Six particles with springs and a Gaussian core in one dimension: the lowest level of each permutation symmetry

Six particles of equal mass move in the one-dimensional continuum at zero total momentum, with H = Σpᵢ²/2m + Σv(rᵢⱼ) over 15 pairs and v(r) = r² + 8 exp(−(r/0.5)²). Units are ħ = m = 1. Functions of their positions are sorted by Young diagrams, from the symmetric [6] to the antisymmetric [1,1,1,1,1,1]. Bound the bottom E of the spectrum for each diagram. Which orderings follow?

Bounds are rounded outwards (lower ones down, upper ones up). Gaps come from the printed numbers.

Pairs. At zero total momentum H is the sum over pairs of ap² + v with a = 2/6 (Hall–Post), so an even pair is above that operator's lowest even level, and an odd pair above its lowest odd one. These are at least 2.466 and 2.504. On average, even pairs outnumber odd ones by the diagram's content, Σ(column − row).
Stars. H is also half the sum, over each choice of a central particle, of the others moving independently around it in ap² + v with a = 1/5 (Lévy-Leblond). They must fill its levels as if each column of the diagram were one kind of fermion. Let Fₙ be the sum of the lowest n, and F′ₙ the same for particles that must vanish at the centre, which see each odd level twice. A column of length n then contributes [(6 − n)Fₙ + nF′ₙ₋₁]/2. The lowest states are at or above 2.194, 2.202, 4.068, 4.108, 5.757 and 5.893.
diagram | content | even, odd pairs | pairs: E ≥ | star sum | stars: E ≥
[6] | 15 | 15, 0 | 36.99 | 15 F₁ | 32.91
[5,1] | 9 | 12, 3 | 37.10 | 2 F₂ + F′₁ + 10 F₁ | 32.93
[4,2] | 5 | 10, 5 | 37.18 | 4 F₂ + 2 F′₁ + 5 F₁ | 32.95
[4,1,1] | 3 | 9, 6 | 37.21 | 1.5 F₃ + 1.5 F′₂ + 7.5 F₁ | 35.75
[3,3] | 3 | 9, 6 | 37.21 | 6 F₂ + 3 F′₁ | 32.98
[3,2,1] | 0 | 7.5, 7.5 | 37.27 | 1.5 F₃ + 1.5 F′₂ + 2 F₂ + F′₁ + 2.5 F₁ | 35.78
[3,1,1,1] | −3 | 6, 9 | 37.33 | F₄ + 2 F′₃ + 5 F₁ | 40.56
[2,2,2] | −3 | 6, 9 | 37.33 | 3 F₃ + 3 F′₂ | 38.60
[2,2,1,1] | −5 | 5, 10 | 37.37 | F₄ + 2 F′₃ + 2 F₂ + F′₁ | 40.59
[2,1,1,1,1] | −9 | 3, 12 | 37.44 | 0.5 F₅ + 2.5 F′₄ + 2.5 F₁ | 46.19
[1,1,1,1,1,1] | −15 | 0, 15 | 37.56 | 3 F′₅ | 55.53
Stars beat pairs for [3,1,1,1], [2,2,2], [2,2,1,1], [2,1,1,1,1] and [1,1,1,1,1,1].

Upper bounds come from one determinant for each column, a product that has exactly that symmetry because the columns fill nested sets of oscillator orbitals, the lowest being exp(−r²/2s). With Q quanta, their internal kinetic energy is (Q + 2.5)/2s, and their potential energy is a sum of Talmi integrals Iₖ, the means of v in the densities r²ᵏ exp(−r²/2s). As v is convex in r², any tangent α + λr² lies below it, and that solvable problem bounds E from the same side (envelope theory). The gap to the best lower bound is relative to the trial state's kinetic energy.
diagram | Q | ⟨V⟩ | s | E ≤ | envelope: E ≥ | gap
[6] | 0 | 15I₀ | 1.19 | 55.90 | 18.16 | 1800%
[5,1] | 1 | 12I₀ + 3I₁ | 0.871 | 55.38 | 19.48 | 910%
[4,2] | 2 | (39/4)I₀ + (9/2)I₁ + (3/4)I₂ | 0.7 | 54.66 | 21.19 | 544%
[4,1,1] | 3 | (69/8)I₀ + (45/8)I₁ − (9/8)I₂ + (15/8)I₃ | 0.61 | 56.18 | 23.24 | 421%
[3,3] | 3 | (33/4)I₀ + (9/2)I₁ + (9/4)I₂ | 0.596 | 54.59 | 23.24 | 377%
[3,2,1] | 4 | (111/16)I₀ + (111/16)I₁ − (27/16)I₂ + (45/16)I₃ | 0.54 | 55.53 | 25.59 | 303%
[3,1,1,1] | 6 | (43/8)I₀ + (595/64)I₁ − (141/16)I₂ + (485/32)I₃ − (175/16)I₄ + (315/64)I₅ | 0.467 | 58.91 | 31.01 | 202%
[2,2,2] | 6 | (321/64)I₀ + (129/16)I₁ − (81/32)I₂ + (45/16)I₃ + (105/64)I₄ | 0.461 | 57.31 | 31.01 | 203%
[2,2,1,1] | 7 | (135/32)I₀ + (651/64)I₁ − 9I₂ + (465/32)I₃ − (315/32)I₄ + (315/64)I₅ | 0.439 | 59.08 | 33.99 | 171%
[2,1,1,1,1] | 10 | a sum up to I₇ | 0.393 | 65.10 | 43.63 | 119%
[1,1,1,1,1,1] | 15 | a sum up to I₉ | 0.354 | 76.02 | 60.65 | 62%

What follows. The bounds order 9 of the 55 pairs of diagrams: [6], [5,1], [4,2], [4,1,1], [3,3], [3,2,1], [3,1,1,1], [2,2,2] and [2,2,1,1] are below [1,1,1,1,1,1].